Casimir bounds for Cr₅Gd₃ as an 8-site fragment of the triangular lattice

Sites 1, 2, 5, 6, 8 are Cr³⁺ (s = 3/2); sites 3, 4, 7 are Gd³⁺ (s = 7/2). H = Σ J Sᵢ·Sⱼ over 11 bonds (model values, cm⁻¹):
J = 16 on 2–5
J = 10 on 1–2, 5–6, 6–8
J = 2 on 6–7
J = 1 on 2–3, 2–4, 3–5, 4–5, 4–6, 5–7
Bound E₀, the lowest of its 524,288 energies, by splitting H into solvable pieces.

Bounds are rounded outwards (lower ones down, upper ones up). Gaps, the slack and its shares come from the printed numbers.

If H is a sum of pieces, E₀ is at least the sum of their lowest eigenvalues. S(A) sums the spins on the sites A, so S(A)² = Σ s(s+1) + 2Σ Sᵢ·Sⱼ. Two such spins of sizes a and b, coupled to c (written a ⊗ b → c), have S(A)·S(B) = [c(c+1) − a(a+1) − b(b+1)]/2.

Minimizing each bond, E₀ ≥ −3×10×(3/2)×(3/2 + 1) − 6×(3/2)×(7/2 + 1) − 16×(3/2)×(3/2 + 1) − 2×(3/2)×(7/2 + 1) = −226.5. That would need S₅·S(2,3,4,6,7) = −2×3.75 − 3×6.75 = −27.75, below its minimum −21.75.

A star is a site with some of its neighbours. A linear program shares the couplings among stars:
  S₅·S(2,3,4,6,7) ≥ −(3/2)×(27/2 + 1) = −21.75
  S₂·S(1,3,4,5) ≥ −(3/2)×(10 + 1) = −16.5
  S₆·S(4,5,8) ≥ −(3/2)×(13/2 + 1) = −11.25
  2 S₆·S(5,7,8) ≥ −2×(3/2)×(13/2 + 1) = −22.5
  9 S₂·S(1,5) ≥ −9×(3/2)×(3 + 1) = −54
  5 S₅·S(2,6) ≥ −5×(3/2)×(3 + 1) = −30
  S₆·S(5,8) ≥ −(3/2)×(3 + 1) = −6
  6 S₆·S₈ ≥ −6×(3/2)×(3/2 + 1) = −22.5
Pairs in several pieces get their full J: 9 + 1 = 10 on 1–2; 9 + 5 + 2×1 = 16 on 2–5; 5 + 2 + 3×1 = 10 on 5–6; 6 + 2 + 2×1 = 10 on 6–8. So E₀ ≥ −21.75 − 16.5 − 11.25 − 22.5 − 54 − 30 − 6 − 22.5 = −184.5. No weights do better: ⟨Sᵢ·Sⱼ⟩ = −2.25 on 1–2, 5–6; −5.25 on 2–3, 2–4, 3–5, 4–5, 4–6, 5–7, 6–7; −3.75 on 2–5, 6–8 obeys all such inequalities at this energy. But it makes S(2,3,5)² = 23.25 + 2×(−2×5.25 − 3.75) = −5.25, below its minimum 0.75.

Adding triangles:
  S₆·S(4,7,8) ≥ −(3/2)×(17/2 + 1) = −14.25
  10 S₂·S(1,5) ≥ −10×(3/2)×(3 + 1) = −60
  0.5 S(2,3,5)² ≥ 0.5×(1/2)×(3/2) = 0.375
  0.5 S(2,4,5)² ≥ 0.5×(1/2)×(3/2) = 0.375
  0.5 S(5,6,7)² ≥ 0.5×(1/2)×(3/2) = 0.375
  9 S₆·S(5,8) ≥ −9×(3/2)×(3 + 1) = −54
  4 S₂·S₅ ≥ −4×(3/2)×(3/2 + 1) = −15
Pairs in several pieces get their full J: 10 + 4 + 2×1 = 16 on 2–5; 9 + 1 = 10 on 5–6, 6–8; 2×1 = 2 on 6–7. Subtract the squares' s(s+1) terms, 3×3.75 + 1.5×15.75 = 34.875. So E₀ ≥ −14.25 − 60 + 0.375 + 0.375 + 0.375 − 54 − 15 − 34.875 = −177. Bicliques such as S(2,5)·S(3,4) gain nothing.

S(A)², S(B)² and S(A)·S(B) commute, so mixed pieces are solvable too, bonded or not:
  S(2,5)·S(3,4) + 3 S(2,5)² is least at 1 ⊗ 7 → 6: (−8) + 3×2 = −2
  S₆·S(4,5,8) ≥ −(3/2)×(13/2 + 1) = −45/4
  2 S₆·S(5,7,8) + (1/3) S(5,7,8)² is least at 3/2 ⊗ 9/2 → 3: 2×(−33/4) + (1/3)×(99/4) = −33/4
  10 S₂·S(1,5) ≥ −10×(3/2)×(3 + 1) = −60
  7 S₆·S(5,8) ≥ −7×(3/2)×(3 + 1) = −42
  −(2/3) S₈·S(5,7) + (1/6) S(5,7)² is least at 3/2 ⊗ 3 → 9/2: −(2/3)×(9/2) + (1/6)×12 = −1
Pairs in several pieces get their full J: 10 + 6 = 16 on 2–5; 7 + 2 + 1 = 10 on 5–6, 6–8; 2/3 + 1/3 = 1 on 5–7; 2/3 − 2/3 = 0 on 5–8, 7–8. Subtract the squares' s(s+1) terms, (41/6)×(15/4) + (1/2)×(63/4) = 67/2. So E₀ ≥ −2 − 45/4 − 33/4 − 60 − 42 − 1 − 67/2 = −158.

Any state's mean energy bounds E₀ from above. A collinear state with 2, 6 down frustrates 3–5, 4–5, 5–7 and gives −36 − 3×22.5 − 10.5 − 3×5.25 + 3×5.25 = −114. In a coupled state Sᵢ acts as gᵢS(A) (projection theorem), with g = 1 at first. Joining A to B adds the energy K times the product S(A)·S(B), where K = Σ J gᵢgⱼ over the bonds between them:
  Align S(1,5) to 3: g = 1/2.
  Align S(3,6) to 5: g = 3/10 for s = 3/2 and 7/10 for s = 7/2.
  Align S(4,7) to 7: g = 1/2.
  S(1,5) with S₂, 3 ⊗ 3/2 → 3/2: product (3.75 − 12 − 3.75)/2 = −6, K = 10×(1/2) + 16×(1/2) = 13, energy −78; g scales by (12 − 6)/3.75 = 8/5 and −3/5.
  S(1,2,5) with S₈, 3/2 ⊗ 3/2 → 3: product (12 − 3.75 − 3.75)/2 = 2.25, K = 0, energy 0; g scales by 1/2 and 1/2.
  S(1,2,5,8) with S(3,6), 3 ⊗ 5 → 2: product (6 − 12 − 30)/2 = −18, K = 1×(−3/10)×(7/10) + 1×(2/5)×(7/10) + 10×(3/10)×(2/5) + 10×(3/10)×(1/2) = 2.77, energy −49.86; g scales by (12 − 18)/6 = −1 and 2.
  S(1,2,3,5,6,8) with S(4,7), 2 ⊗ 7 → 5: product (30 − 6 − 56)/2 = −16, K = 1×(3/10)×(1/2) + 2×1×(−2/5)×(1/2) + 1×(1/2)×(3/5) + 2×(1/2)×(3/5) = 0.65, energy −10.4.
So E₀ ≤ −78 − 49.86 − 10.4 = −138.26, with S = 5.

method | certified E₀ | relative gap to −142.62
11 bonds | ≥ −226.50 | 59%
+ 54 stars | ≥ −184.50 | 29%
+ 4 triangles | ≥ −177.00 | 24%
+ 3 bicliques | ≥ −177.00 | 24%
6 pieces as above | ≥ −158.00 | 11%
best mixed pieces found (0.5 s) | ≥ −155.37 | 8.9%
SDP, ⟨O†O⟩ ≥ 0 for O linear in the spins (28 moments, <0.1 s) | ≥ −188.39 | 32%
SDP, O quadratic (434 moments, 0.1 s) | ≥ −143.40 | 0.55%
collinear | ≤ −114.00 | 20%
coupled | ≤ −138.26 | 3.1%
matrix-product state (80 multiplets kept, S = 6, 2 s) | ≤ −142.62 | 0

Uncertified ⟨Sᵢ·Sⱼ⟩ in the matrix-product state (coupled state in brackets): −2.88 (−3.00) on 1–2, 3.06 (3.78) on 2–3, −3.59 (−2.40) on 2–4, −3.02 (−3.00) on 2–5, −3.72 (−5.04) on 3–5, 3.88 (3.20) on 4–5, −4.39 (−4.80) on 4–6, −2.54 (−2.16) on 5–6, 3.86 (3.20) on 5–7, −4.63 (−4.80) on 6–7, −3.00 (−2.70) on 6–8. The last split's slack, −142.62 + 158 = 15.38, divides among its pieces by how far their means in that state (from unrounded correlations) exceed their minima:
piece | mean | minimum | share
S(2,5)·S(3,4) + 3 S(2,5)² | 4.0 | −2 | 39%
7 S₆·S(5,8) | −38.76 | −42 | 21%
2 S₆·S(5,7,8) + (1/3) S(5,7,8)² | −5.5 | −8.25 | 18%
S₆·S(4,5,8) | −9.9 | −11.25 | 9%
−(2/3) S₈·S(5,7) + (1/6) S(5,7)² | 0.05 | −1 | 7%
10 S₂·S(1,5) | −59.0 | −60 | 7%
Rounding makes the shares total 101%.